Free energy of the spin-½ XXZ model on the hyperoctagon lattice with two types of bond at T = 12

The infinite hyperoctagon lattice has sites A, B, C and D in each cell (x,y,z). With a bare letter meaning cell 0, the bonds of type 1 are the translates of A–B, A–C(1,0,0) and A–D(0,0,−1); those of type 2 are the translates of B–C, B–D and C–D(0,1,0). Each site has Pauli matrices X, Y, Z, and H is the sum of XᵢXⱼ + YᵢYⱼ + 4 ZᵢZⱼ over bonds of type 1 and 2 XᵢXⱼ + 2 YᵢYⱼ + 8 ZᵢZⱼ over bonds of type 2. Bound f = −T ln tr e^(−H/T) per site.

Bounds are rounded outwards (lower ones down, upper ones up). Gaps and their scale Δ come from the printed numbers, and Δ is rounded up.

Cover the lattice with copies of a tile of N sites. The product of their Gibbs states gives Nf ≤ −T ln tr e^(−H_tile/T) + ⟨cut bonds⟩ (Gibbs–Bogoliubov). For a lower bound, put bonds related by H's symmetries in one class, and divide each coupling in the tile by the share of its class that the tiles keep. H is then the mean of that tiling's symmetric images, and as f is concave in H, Nf is at least the scaled tile's free energy.

The tile 1 = A, 2 = B, 3 = C, 4 = D has these levels, with Sᶻ = ΣZᵢ/2.
Sᶻ = 0: on ↑↑↓↓, ↑↓↑↓, ↑↓↓↑, ↓↑↑↓, ↓↑↓↑, ↓↓↑↑, [−12, 4, 4, 0, 0, 0; 4, −4, 0, 2, 0, 0; 4, 0, −4, 0, 2, 0; 0, 2, 0, −4, 0, 4; 0, 0, 2, 0, −4, 4; 0, 0, 0, 4, 4, −12] gives −9 − √41, −7 − √57, −6, −9 + √41, −2, −7 + √57
Sᶻ = ±1: on ↑↑↑↓, ↑↑↓↑, ↑↓↑↑, ↓↑↑↑, [4, 0, 4, 0; 0, 4, 4, 0; 4, 4, −20, 2; 0, 0, 2, 12] gives −21.381, 4, 5.239, 12.142
Sᶻ = ±2: 20
With them unrounded, the trace is 2e^(1.78) + e^(1.28) + e^(1.21) + e^(1/2) + e^(0.22) + … ≈ 27.709, and the cut bonds average zero, so f ≤ −9.9652. Scaling 1–2 by 3 and 2–3, 2–4 by 3/2 makes the trace 2e^(3.18) + e^(2) + 2e^(3/2) + 2e^(1/2) + 1 + … ≈ 70.903, so f ≥ −12.7840.

These are the bounds from the tiles found to keep the most squared coupling, with times that leave out that search.
N | bonds kept | f ≥ | f ≤ | time
4 | 3 of 6 | −12.7840 | −9.9652 | 0.02 s
8 | 7 of 12 | −12.3596 | −10.3163 | 0.04 s
12 | 11 of 18 | −12.1955 | −10.4286 | 2 s

Now order the sites by z, then y, then x, then letter. Give each a shield, a few earlier sites, and let h be its bonds to earlier sites. By strong subadditivity, f is at least the mean over sites of ⟨h⟩ − T[S(site and shield) − S(shield)]. Each term alone is at least −T ln λmax(R), where R is e^(−h/T) traced over the site.
A has the earlier neighbour D(0,0,−1), and R = 2.132. Its shield then grows by C(0,−1,0), A(−1,0,0), C(1,−1,0), D(1,0,−1).
B has the earlier neighbour A, and R = 2.132. Its shield then grows by C(0,−1,0), A(−1,0,0), D(0,1,−1), D(−1,1,−1).
C has the earlier neighbours B, A(−1,0,0), and R has eigenvalues 2.146, 2.309, 3.236 (×2). Its shield then grows by D(0,1,−1), D(−1,1,−1), C(−1,0,0).
D has the earlier neighbours B, C(0,−1,0), and R has eigenvalues 2.000, 2.372, 4.345 (×2). Its shield then grows by D(−1,0,0), C(1,−1,0), D(−1,−1,0).
So −3 ln(2.132 × 2.132 × 3.236 × 4.345) gives f ≥ −12.48. The Markov entropy decomposition instead minimizes that mean over density matrices that agree wherever their images under H's symmetries overlap, with shields grown to k sites. Its gap to the best tiling's f ≤ −10.4286 is given relative to Δ = 2.83, the most that the best lower bound lets f lie below −T ln 2.
k | unknown averages | f ≥ | gap/Δ | time
1 | 8 | −11.9414 | 53% | 0.1 s
2 | 12 | −11.4663 | 37% | 0.1 s
3 | 70 | −11.2993 | 31% | 0.3 s
4 | 258 | −11.1718 | 26% | 0.5 s
5 | 1064 | −11.1465 | 25% | 5 s

These are some uncertified averages in the density matrices that attain those bounds, with a dash where none of them holds the sites.
average | k = 1 | k = 2 | k = 5
⟨XX⟩ on A, B | −0.099 | −0.079 | −0.098
⟨ZZ⟩ on A, B | −0.459 | −0.532 | −0.374
⟨XX⟩ on B, C | −0.182 | −0.208 | −0.218
⟨ZZ⟩ on B, C | −0.752 | −0.642 | −0.614
⟨ZZ⟩ on A, C(0,−1,0) | – | −0.519 | −0.219
⟨ZZ⟩ on D(0,0,−1), C(0,−1,0) | – | 0.965 | 0.284
⟨ZZ⟩ on B, C(0,−1,0) | 0.912 | 0.468 | 0.389
⟨ZZ⟩ on B, A(−1,0,0) | 0.590 | 0.794 | 0.270

For comparison, the high-temperature series −T ln 2 − (135/4)T⁻¹ − 27T⁻² + (3843/8)T⁻³ is no bound. It is set beside the bounds on f here.
T | k = 4 ≥ | tiles ≤ | series
48 | −33.984 | −33.824 | −33.982
24 | −18.067 | −17.738 | −18.054
12 | −11.172 | −10.428 | −11.040
6 | −9.508 | −7.696 | −8.310
3 | −9.518 | −6.943 | 1.462